Gap between bands −2 and −1 in the continuum model of graphene twisted by 1°

Write wave vectors in the basis of two unit moiré reciprocal vectors, the second 60° anticlockwise of the first, so that G has integer entries and K = (1/3, 1/3). In one valley and in meV, layer 1 has 300 σ·p with p = k + G + K, and layer 2 has 300 σ·p with p = k + G − K. Tunnelling from 2 to 1 is T = Σ (110 σ·n) exp(iq·r), over q = (−1/3, −1/3), (2/3, −1/3), (−1/3, 2/3), where n is q's direction turned anticlockwise by 90°. Number the bands in order as …, −1, 1, …, continuing from the bare cones. Bound Δ = min E₋₁(k) − max E₋₂(k).

Bounds, including those on ‖W‖ and |k| below, are rounded outwards (lower ones down, upper ones up). Percentages and bounds on Δ come from the printed numbers.

T has two off-diagonal entries, each 110 times a sum of three phases. So W, which is all of H but the kinetic term, has ‖W‖ ≤ 3×110 = 330.

H has no lowest level, so a truncated matrix A gives no bound by itself. In the window |E| < 160, and for |k| ≤ 0.578, an omitted wave keeps a margin d = 300(|G ± K| − 0.578) − 330 − 160. If every d is positive, the omitted block of H − E has an inverse between ±1/d, even while W is being switched on. So by the Schur complement, with N states kept, bands −2 and −1 lie between levels N/2 − 1 and N/2 of A − R and the same levels of A + R, where R = Σ W|p⟩⟨p|W/d over the omitted states. A bound counts only if it falls inside the window. Where a coarse search puts the edges:

states | least d | E₋₂ at Γ, in A | certified | E₋₁ at Γ, in A | certified
24 | 300(√(7/3) − 0.578) − 490 ≈ −205 | −90.88 | no bound | −10.75 | no bound
48 | 300(√(13/3) − 0.578) − 490 ≈ −39 | −90.34 | no bound | −10.89 | no bound
108 | 300(√(25/3) − 0.578) − 490 ≈ 203 | −90.458 | [−90.459, −90.457] | −10.738 | [−10.739, −10.737]

In A, E₋₂ is too low with 24 states and too high with 48 states, and E₋₁ is too low with 24 or 48 states. Threefold rotations leave 1/3 of the zone, a polygon with corners Γ = (0, 0), M′ = (1/2, −1/2), M = (0, 1/2), K′ = (2/3, −1/3) and K = (1/3, 1/3).

k | bare cones | E₋₂ | E₋₁
Γ | −173, −173 | [−90.5, −90.4] | [−10.8, −10.7]
M′ | −87, −87 | [−122.4, −122.2] | [−4.3, −4.2]
K | −173, 0 | [−132.6, −132.5] | [−0.1, 0.1]
K′ | −173, 0 | [−132.6, −132.5] | [−0.1, 0.1]

A is affine in k. On a triangle, the top Ritz value of A + R in the centre's states up to band −2 is convex, and so greatest at a corner. Six triangles give E₋₂ ≤ −69.8:

corners | top Ritz value there
Γ, M, (1/6, 1/6) | −69.8, −111.2, −107.2
Γ, (1/3, −1/6), K | −69.8, −98.1, −111.3
Γ, M′, (1/3, −1/6) | −69.8, −111.2, −107.2
(1/6, 1/6), M, K | −105.2, −116.1, −128.9
(1/3, −1/6), M′, K′ | −105.2, −116.1, −128.9
(1/3, −1/6), K′, K | −102.1, −121.7, −108.2

For E₋₁, add to A − R a large multiple of the projector on the centre's states up to band −2. By its rank, the least eigenvalue is still at most the level that bounds E₋₁. That is concave, and so least at a corner. Six triangles give E₋₁ ≥ −30.6:

corners | least eigenvalue there
Γ, M, (1/6, 1/6) | −30.6, −19.1, −9.0
Γ, (1/3, −1/6), K | −30.6, −17.6, −28.9
Γ, M′, (1/3, −1/6) | −30.6, −19.1, −9.0
(1/6, 1/6), M, K | −12.2, −11.0, −6.2
(1/3, −1/6), M′, K′ | −12.2, −11.0, −6.2
(1/3, −1/6), K′, K | −14.5, −15.0, −28.2

Conversely, E₋₂ ≥ −90.4585 at Γ and E₋₁ ≤ −10.7373 there too, so Δ ≤ 79.7212. The slack is the distance to that, as a share of its size. Now bisect the worst cell repeatedly, each half keeping its parent's bound if that is better.

triangles | max E₋₂ ≤ | min E₋₁ ≥ | Δ ≥ | slack | time
6 + 6 | −69.8 | −30.6 | 39.2 | 51% | 0.2 s
24 + 24 | −89.9 | −13.7 | 76.2 | 4.4% | 0.99 s
100 + 100 | −90.4571 | −10.7439 | 79.7132 | 0.010% | 4.3 s

So 79.7132 ≤ Δ ≤ 79.7212 meV. Discarding the cells whose bounds rule them out puts the maximum within 0.0046 of Γ and the minimum within 0.037 of Γ, up to symmetry.